Order of two Bloch levels at M in a hexagonal lattice with plane group p31m

A particle in the infinite continuum has H = −∇² + V, with

V = −0.2 C₁ − 0.2 C₂ + 0.2 C₃ + 0.1 C₄
C₁ = cos x + cos y + cos(x − y)
C₂ = cos(2x − y) + cos(x − 2y) + cos(x + y)
C₃ = sin(2x − y) − sin(x − 2y) − sin(x + y)
C₄ = cos 2x + cos 2y + cos(2x − 2y)

The coordinates are the phases bᵢ·r of the cell's reciprocal basis, so ∇² = ∂x² + ∂x∂y + ∂y², with energies in units of ħ²b₁²/2m. Reciprocal vectors G = (h, j) have integer entries, and |G|² = h² + hj + j².

At Bloch vector k = (1/2, 0), sector A is even under (x, y) → (−x, −x + y). Sector B is odd under (−x, −x + y). Bound their lowest levels, E_A and E_B, and Δ = E_B − E_A.

Bounds are rounded outwards (lower ones down, upper ones up), and each term in a sum's upper bound is rounded up. Percentages, and bounds on Δ for this V, come from the printed numbers.

Term by term V ≥ −(0.2×3 + 0.2×3 + 0.2×3 + 0.1×3) = −2.1, and subdividing the cell proves V ≥ v = −0.901.

Sector A has symmetrized waves of kinetic energy 0.25, 0.75, 0.75, …, of which eleven are needed.

function | kinetic energy t | mean square
f₁ = cos(x/2) | 0.25 | 1/2
f₂ = cos(x/2 − y) | 0.75 | 1/2
f₃ = cos(3x/2 − y) + cos(x/2 + y) | 1.75 | 1
f₄ = sin(3x/2 − y) − sin(x/2 + y) | 1.75 | 1
f₅ = cos(3x/2) | 2.25 | 1/2
f₆ = cos(3x/2 − 2y) + cos(x/2 − 2y) | 3.25 | 1
f₇ = sin(3x/2 − 2y) + sin(x/2 − 2y) | 3.25 | 1
f₈ = cos(5x/2 − y) + cos(3x/2 + y) | 4.75 | 1
f₉ = sin(5x/2 − y) − sin(3x/2 + y) | 4.75 | 1
f₁₀ = cos(5x/2 − 2y) + cos(x/2 + 2y) | 5.25 | 1
f₁₁ = cos(5x/2) | 6.25 | 1/2

C₁f₁ = (1/2) f₁ + f₂ + (1/2) f₃ + (1/2) f₅
C₂f₁ = (1/2) f₃ + (1/2) f₆ + (1/2) f₈
C₃f₁ = (1/2) f₄ − (1/2) f₇ + (1/2) f₉
C₄f₁ = (1/2) f₅ + (1/2) f₆ + (1/2) f₁₀ + (1/2) f₁₁
Vf₁ = −0.1 f₁ − 0.2 f₂ − 0.2 f₃ + 0.1 f₄ − 0.05 f₅ − 0.05 f₆ − 0.1 f₇ − 0.1 f₈ + 0.1 f₉ + 0.05 f₁₀ + 0.05 f₁₁

So f₁ has energy θ = 0.25 − 0.1 = 0.15, and squared couplings (after normalization) w₂ = 0.2² = 0.04, w₃ = 0.2²×2 = 0.08, w₄ = 0.1²×2 = 0.02, w₅ = 0.05² = 0.0025, w₆ = 0.05²×2 = 0.005, w₇ = 0.1²×2 = 0.02, w₈ = 0.1²×2 = 0.02, w₉ = 0.1²×2 = 0.02, w₁₀ = 0.05²×2 = 0.005 and w₁₁ = 0.05² = 0.0025. W = V − v is nonnegative with mean 0.801 in f₁, so Cauchy–Schwarz gives W ≥ |Wf₁⟩⟨Wf₁|/⟨f₁, Wf₁⟩ (Aronszajn). This rank-one term lifts the lowest level of −∇² + v from −0.651 to at least E, for any E between that and the next level, −0.151, at which Σ w/(t + v − E) ≤ 0.801²/(E + 0.651) − 0.801. At E = −0.23 the left side is 0.04/0.079 + 0.1/1.079 + 0.0025/1.579 + 0.025/2.579 + 0.04/4.079 + 0.005/4.579 + 0.0025/5.579 ≤ 0.507 + 0.093 + 0.002 + 0.010 + 0.010 + 0.002 + 0.001 = 0.625 and the right is at least 0.722, so E_A ≥ −0.23. V averages −0.1 in f₂, so f₁ + u f₂ has energy (0.15 − 0.4 u + 0.65 u²)/(1 + u²), and u = 0.35 gives E_A ≤ 0.08.

Sector B starts at t = 0.25, 1.75, 1.75, …, of which ten are needed.

function | t | mean square
g₁ = sin(x/2) | 0.25 | 1/2
g₂ = cos(3x/2 − y) − cos(x/2 + y) | 1.75 | 1
g₃ = sin(3x/2 − y) + sin(x/2 + y) | 1.75 | 1
g₄ = sin(3x/2) | 2.25 | 1/2
g₅ = cos(3x/2 − 2y) − cos(x/2 − 2y) | 3.25 | 1
g₆ = sin(3x/2 − 2y) − sin(x/2 − 2y) | 3.25 | 1
g₇ = cos(5x/2 − y) − cos(3x/2 + y) | 4.75 | 1
g₈ = sin(5x/2 − y) + sin(3x/2 + y) | 4.75 | 1
g₉ = sin(5x/2 − 2y) + sin(x/2 + 2y) | 5.25 | 1
g₁₀ = sin(5x/2) | 6.25 | 1/2

C₁g₁ = −(1/2) g₁ + (1/2) g₃ + (1/2) g₄
C₂g₁ = −(1/2) g₃ + (1/2) g₆ + (1/2) g₈
C₃g₁ = (1/2) g₂ + (1/2) g₅ − (1/2) g₇
C₄g₁ = −(1/2) g₄ − (1/2) g₆ + (1/2) g₉ + (1/2) g₁₀
Vg₁ = 0.1 g₁ + 0.1 g₂ − 0.15 g₄ + 0.1 g₅ − 0.15 g₆ − 0.1 g₇ − 0.1 g₈ + 0.05 g₉ + 0.05 g₁₀

Here θ = 0.25 + 0.1 = 0.35, and w₂ = 0.1²×2 = 0.02, w₄ = 0.15² = 0.0225, w₅ = 0.1²×2 = 0.02, w₆ = 0.15²×2 = 0.045, w₇ = 0.1²×2 = 0.02, w₈ = 0.1²×2 = 0.02, w₉ = 0.05²×2 = 0.005 and w₁₀ = 0.05² = 0.0025. Now W has mean 1.001, and E = 0.259 lies between −0.651 and 0.849. The sum is 0.02/0.59 + 0.0225/1.09 + 0.065/2.09 + 0.04/3.59 + 0.005/4.09 + 0.0025/5.09 ≤ 0.0339 + 0.0207 + 0.0312 + 0.0112 + 0.0013 + 0.0005 = 0.0988, against 1.001²/0.91 − 1.001 ≥ 0.1001, so E_B ≥ 0.259. V averages 0.1 in g₆, so g₁ + u g₆ has energy (0.35 − 0.6 u + 6.7 u²)/(1 + 2 u²), and u = 0.05 gives E_B ≤ 0.336.

So far 0.179 ≤ Δ ≤ 0.566, which already puts A lower. Now let P project on a sector's n functions of least kinetic energy, listed above or not. Ritz's upper bound ignores the rest. Schur's lower bound keeps the couplings to them, but lowers V to −0.901 among them. Aronszajn's lowers W = V + 0.901 ≥ 0 to WP(PWP)⁻¹PW, and also bounds the second level, which Temple's inequality needs.

sector | n | Ritz (upper) | Schur | Aronszajn | Temple | (upper − best lower)/splitting | time
A | 1 | 0.15 | −0.28 | −0.23 | no bound | 127% | 2 ms
A | 3 | 0.08 | −0.07 | −0.04 | −0.29 | 40% | 2 ms
A | 8 | 0.0047 | −0.0049 | −0.0046 | −0.0567 | 3.1% | 3 ms
A | 19 | −0.002988 | −0.003013 | −0.003013 | −0.003377 | 0.0084% | 3 ms
A | 45 | −0.00301067 | −0.00301068 | −0.00301068 | −0.00301077 | 3.3×10⁻⁶% | 6 ms
B | 1 | 0.350 | 0.252 | 0.260 | 0.039 | 30% | 3 ms
B | 3 | 0.337 | 0.273 | 0.277 | 0.207 | 20% | 3 ms
B | 8 | 0.2971 | 0.2957 | 0.2958 | 0.2919 | 0.43% | 3 ms
B | 19 | 0.296016 | 0.295990 | 0.295991 | 0.295775 | 0.0084% | 3 ms
B | 43 | 0.29599297 | 0.29599295 | 0.29599295 | 0.29599288 | 6.7×10⁻⁶% | 5 ms

Hence 0.29900362 ≤ Δ ≤ 0.29900365, and A is lower. Among all the levels at this k (uncertified), E_A is band 1 and E_B is band 2.

First-order perturbation theory gives Δ = 0.2. Second order gives 0.15 − 0.04/0.5 − 0.1/1.5 − 0.0025/2 − 0.025/3 − 0.04/4.5 − 0.005/5 − 0.0025/6 ≈ −0.01656 for A, which is provably too low, by about 4.5% of |Δ|. For B it gives 0.35 − 0.02/1.5 − 0.0225/2 − 0.065/3 − 0.04/4.5 − 0.005/5 − 0.0025/6 ≈ 0.29344, which is provably too low, by about 0.85% of |Δ|.

With λV in place of V, the two unrounded second-order sums predict Δ ≈ 0.2 λ + 0.11 λ².

λ | predicted | certified Δ
−1 | −0.0900 | [−0.109, −0.108]
0.25 | 0.0569 | [0.0569, 0.0570]
0.5 | 0.128 | [0.127, 0.128]
1 | 0.310 | [0.299, 0.300]
2 | 0.840 | [0.701, 0.702]
4 | 2.56 | [1.45, 1.46]